A moment hierarchy for spins 3/2 on a 12-site fragment of the face-centred cubic lattice

All 12 sites have spin s = 3/2. H = Σ J Sᵢ·Sⱼ over 21 bonds:
J = 1 on 1–2, 1–5, 1–6, 2–5, 2–6, 3–7, 3–8, 4–5, 4–8, 4–9, 5–6, 5–9, 5–10, 6–10, 7–8, 7–11, 7–12, 8–9, 8–11, 8–12, 11–12
It has 1.7×10⁷ states and 16 site symmetries. Enclose its ground-state energy E₀.

Bounds are rounded outwards (lower ones down, upper ones up). Gaps and percentages come from the printed bounds.

Luttinger–Tisza. As a matrix, J + diag(μ) ⪰ 0 for μ = 1 on {1,2,4,9,11,12}, 2 on {3,6,7,10} and 4 on {5,8}. Then H + ½Σ μSᵢ² is a sum of squares, and E₀ ≥ −½Σ μ s(s+1) = −½(6×1×3.75 + 4×2×3.75 + 2×4×3.75) ≥ −41.250. With s² instead, unentangled states have ⟨H⟩ ≥ −24.750.

Or split H into solvable pieces and their symmetry images, and add up the minima. S(A) sums the spins on the sites A:
  0.5 S(1,2,5,6)² ≥ 0; likewise S(7,8,11,12)²
  0.5 S(4,9)·S(5,8) ≥ −0.5×3×(3 + 1) = −6
  S₃·S(7,8) ≥ −(3/2)×(3 + 1) = −6; likewise S₁₀·S(5,6)
  0.25 S(4,5,9)² ≥ 0.25×(1/2)×(3/2) = 0.1875; likewise S(4,8,9)²
Pairs in several pieces get their full J: 2×0.5 = 1 on 4–5, 4–9 (and pairs equivalent by symmetry). Subtract the squares' s(s+1) terms, 5.5×3.75 = 20.625. So E₀ ≥ −6 − 2×6 + 2×0.1875 − 20.625 = −38.25. Luttinger–Tisza's optimum would make S₃·S(7,8) ≈ −7.5, below its minimum.

From above, couple spins of sizes a and b to c (a ⊗ b → c), step by step. In a coupled state Sᵢ acts as gᵢS(A) (projection theorem), with g = 1 at first. Joining A to B adds the energy K times the product S(A)·S(B), where K = Σ J gᵢgⱼ over the bonds between them:
  Align S(1,2,10) to 9/2: g = 1/3, inner bonds 1×2.25 = 2.25.
  Align S(4,9) to 3: g = 1/2, inner bonds 1×2.25 = 2.25.
  S₁₁ with S₁₂, 3/2 ⊗ 3/2 → 2: product (6 − 3.75 − 3.75)/2 = −0.75, K = 1, energy −0.75; g scales by 1/2 and 1/2.
  S₃ with S(11,12), 3/2 ⊗ 2 → 7/2: product (15.75 − 3.75 − 6)/2 = 3, K = 0, energy 0; g scales by (3.75 + 3)/15.75 = 3/7 and 4/7.
  S(3,11,12) with S₇, 7/2 ⊗ 3/2 → 2: product (6 − 15.75 − 3.75)/2 = −6.75, K = 1×(3/7) + 2×1×(2/7) = 1, energy −6.75; g scales by (15.75 − 6.75)/6 = 3/2 and −1/2.
  S(3,7,11,12) with S(4,9), 2 ⊗ 3 → 5: product (30 − 6 − 12)/2 = 6, K = 0, energy 0; g scales by (6 + 6)/30 = 2/5 and 3/5.
  S(1,2,10) with S₆, 9/2 ⊗ 3/2 → 3: product (12 − 24.75 − 3.75)/2 = −8.25, K = 3×1×(1/3) = 1, energy −8.25; g scales by (24.75 − 8.25)/12 = 11/8 and −3/8.
  S(3,4,7,9,11,12) with S₈, 5 ⊗ 3/2 → 7/2: product (15.75 − 30 − 3.75)/2 = −9, K = 1×(9/35) + 2×1×(3/10) + 1×(−1/5) + 2×1×(6/35) = 1, energy −9; g scales by (30 − 9)/15.75 = 4/3 and −1/3.
  S(1,2,6,10) with S(3,4,7,8,9,11,12), 3 ⊗ 7/2 → 13/2: product (48.75 − 12 − 15.75)/2 = 10.5, K = 0, energy 0; g scales by (12 + 10.5)/48.75 = 6/13 and 7/13.
  S(1,2,3,4,6…12) with S₅, 13/2 ⊗ 3/2 → 5: product (30 − 48.75 − 3.75)/2 = −11.25, K = 3×1×(11/52) + 2×1×(14/65) + 1×(−9/52) = 58/65, energy −261/26.
So E₀ ≤ 2×2.25 − 0.75 − 6.75 − 8.25 − 9 − 261/26 = −1575/52, with S = 5.

Matrix-product states of spin 6 keeping 10 and 24 multiplets (0.9 s) certify E₀ ≤ −30.583 and −30.588. From below, minimize ⟨H⟩ over moments that obey ⟨O†O⟩ ≥ 0 for O in a growing span of operators, and two commutator conditions that any ground state meets. Quadratics are Sᵢ·Sⱼ, Sᵢ×Sⱼ and the symmetric traceless tensors SᵢᵃSⱼᵇ (also with i = j). Gaps are relative to the best trial energy, −30.588:
  the identity and the 12 spins, which is Luttinger–Tisza with the best μ (22 moments, <0.1 s): E₀ ≥ −41.250, gap 35%
  + quadratics on the 21 bonds (212 moments, <0.1 s): E₀ ≥ −31.655, gap 3.5%
  + quadratics on 42 pairs within distance 2 (379 moments, 0.1 s): E₀ ≥ −31.077, gap 1.6%
  + quadratics on all 66 pairs (486 moments, 0.3 s): E₀ ≥ −31.046, gap 1.5%
  + ⟨[H, Sᵢ·Sⱼ×Sₖ]⟩ = 0 (486 moments, 0.3 s): E₀ ≥ −31.036, gap 1.5%
  + ⟨[O†, [H, O]]⟩ ≥ 0 (486 moments, 0.9 s): E₀ ≥ −31.027, gap 1.4%
  + Sᵢ(Sⱼ·Sₖ) and Sᵢ·Sⱼ×Sₖ on connected sites (1885 moments, 4 s): E₀ ≥ −30.939, gap 1.1%
So −2.5783 ≤ E₀/12 ≤ −2.5490. Entanglement gains at least −24.75 + 30.588 = 5.838, and the enclosure's width, 0.351, is 6.0% of that.

The quadratics gain 10.204 in reaching −31.046. That bound falls to −32.098 (10% of the gain lost) without Sᵢ·Sⱼ, falls to −36.949 (58% of the gain lost) without Sᵢ×Sⱼ and falls to −31.053 (under 1% of the gain lost) without the tensors.

Uncertified mean ⟨Sᵢ·Sⱼ⟩ in the last relaxation (trial state in brackets), for 35 of the 66 pairs:
  distance 1: 0.67 (2.25) on 2 pairs like 1–2, −2.05 (−2.43) on 4 pairs like 1–5, −2.36 (−2.75) on 4 pairs like 1–6, −2.81 (−2.75) on 2 pairs like 3–7, −2.45 (−2.43) on 2 pairs like 3–8, −2.19 (−2.56) on 4 pairs like 4–5, 0.71 (2.25) on 4–9
  distance 2: 1.37 (2.01) on 8 pairs like 1–4
  distance 3: −1.43 (−1.79) on 4 pairs like 1–8
  distance 4: 1.38 (1.77) on 4 pairs like 1–3
The pieces' gap of 25% arises as the trial state's unrounded correlations give 0.5 S(1,2,5,6)² ≈ 1.4 against 0, 0.5 S(4,9)·S(5,8) ≈ −5.11 against −6, S₃·S(7,8) ≈ −5.18 against −6 and 0.25 S(4,5,9)² ≈ 1.4 against 0.1875.

With ⟨H⟩ at most the trial energy, quadratics and commutators certify that in any ground state ⟨Sᵢ·Sⱼ⟩, averaged over the 2 pairs like 1–2, is in [−1.12, 2.25], which leaves its sign open. Likewise 11.7 ≤ S(S+1) ≤ 42.3, so the total spin is between 3 and 6.